The order of the unnatural-parity 2p 3ℓ levels of the two-electron ion with Z = 2.5

Two electrons move in continuous space around a fixed nucleus of charge 2.5. In atomic units,
H = p₁²/2 + p₂²/2 − 2.5/r₁ − 2.5/r₂ + 1/r₁₂.
Without the repulsion, the lowest ¹Pᵉ, the second ³Pᵉ, the lowest ¹D° and the lowest ³D° levels coincide, in the shell 2p 3ℓ. The superscripts 1 and 3 mean symmetry and antisymmetry in the positions of 1 and 2. Only the levels of parity (−1)^(L+1) are meant (ᵉ is even and ° odd), whose sectors have no s orbitals. In all these sectors the continuum starts at E∞ = −0.78125, the 2p energy of the one-electron ion. Prove in which order the levels lie, by enclosing their binding energies B = E∞ − E.

Bounds and intervals are rounded outwards (lower ends down, upper ends up). So are the percentages, which come from the printed intervals.

First-order perturbation theory, which proves no order, starts from B = 0.3472 and raises the energies by these amounts:
level | direct repulsion | exchange | B
¹Pᵉ | 0.2219 | −0.0191 | 0.1444
³Pᵉ | 0.2219 | 0.0191 | 0.1062
¹D° | 0.2473 | −0.0140 | 0.1139
³D° | 0.2473 | 0.0140 | 0.0859
It suggests the energy order ¹Pᵉ < ¹D° < ³Pᵉ < ³D°.

A proof needs an upper bound on one level to fall below a lower bound on another. Bazley's projection replaces 1/r₁₂ by the inverse of the matrix of r₁₂ on j hydrogenic states, which by Cauchy–Schwarz lowers every level. It bounds B for each level and for the next one of its sector:
level | j | B ≤ | next level's B ≤ | exponents of r₁, r₂ in its trial function
¹Pᵉ | 7 | 0.1679 | 0.0860 | (1.25, 0.65) (1.4, 1.4)
³Pᵉ | 10 | 0.1514 | 0.0808 | (1.25, 0.85) (1.4, 1.4)
¹D° | 8 | 0.1463 | 0.0785 | (1.25, 0.85) (1.4, 1.4)
³D° | 8 | 0.1360 | 0.0747 | (1.25, 0.65) (1.4, 1.4)

With ρ the bound on the next level, Temple's inequality E ≥ ⟨H⟩ − σ²/(ρ − ⟨H⟩) turns a function of small variance σ² into a lower bound, and Lehmann's method picks the best one. Rayleigh–Ritz gives the upper bound. The functions are those exponentials times angular factors and polynomials of degree up to Ω in r₁, r₂, r₁₂. Some exponents were tuned beforehand with dozens of terms, which the times leave out. Brackets give the best interval for B so far, Bazley's bound included. A level is refined, up to Ω = 11 or 380 terms, only while its interval overlaps another's, and otherwise keeps its last one.
Ω = 1 (up to 4 terms, 0.07 s): ¹Pᵉ [0.1638, 0.1666], ³Pᵉ [0.0836, 0.1514], ¹D° [0.1356, 0.1463], ³D° [0.1309, 0.1360]. In energy, this puts ¹Pᵉ below ³Pᵉ, ¹D° and ³D°.
Ω = 2 (up to 12 terms, 0.2 s): ³Pᵉ [0.1395, 0.1514], ¹D° [0.1406, 0.1417], ³D° [0.13173, 0.13241]. In energy, this puts ³Pᵉ below ³D°; ¹D° below ³D°.
Ω = 3 (up to 28 terms, 0.2 s): ³Pᵉ [0.14390, 0.14481], ¹D° [0.141033, 0.141100]. In energy, this puts ³Pᵉ below ¹D°.

So the energies obey ¹Pᵉ < ³Pᵉ < ¹D° < ³D°. Between neighbours whose order is proved, B falls by 11 to 14% from ¹Pᵉ to ³Pᵉ, 1.9 to 2.7% from ³Pᵉ to ¹D° and 6.1 to 6.7% from ¹D° to ³D°. First order misplaces ¹D° below ³Pᵉ. Contrary to Hund's first rule, ¹Pᵉ lies below ³Pᵉ and ¹D° lies below ³D°. Upper bounds on the energies alone would have put, for example, ¹D° below ³Pᵉ at Ω = 2.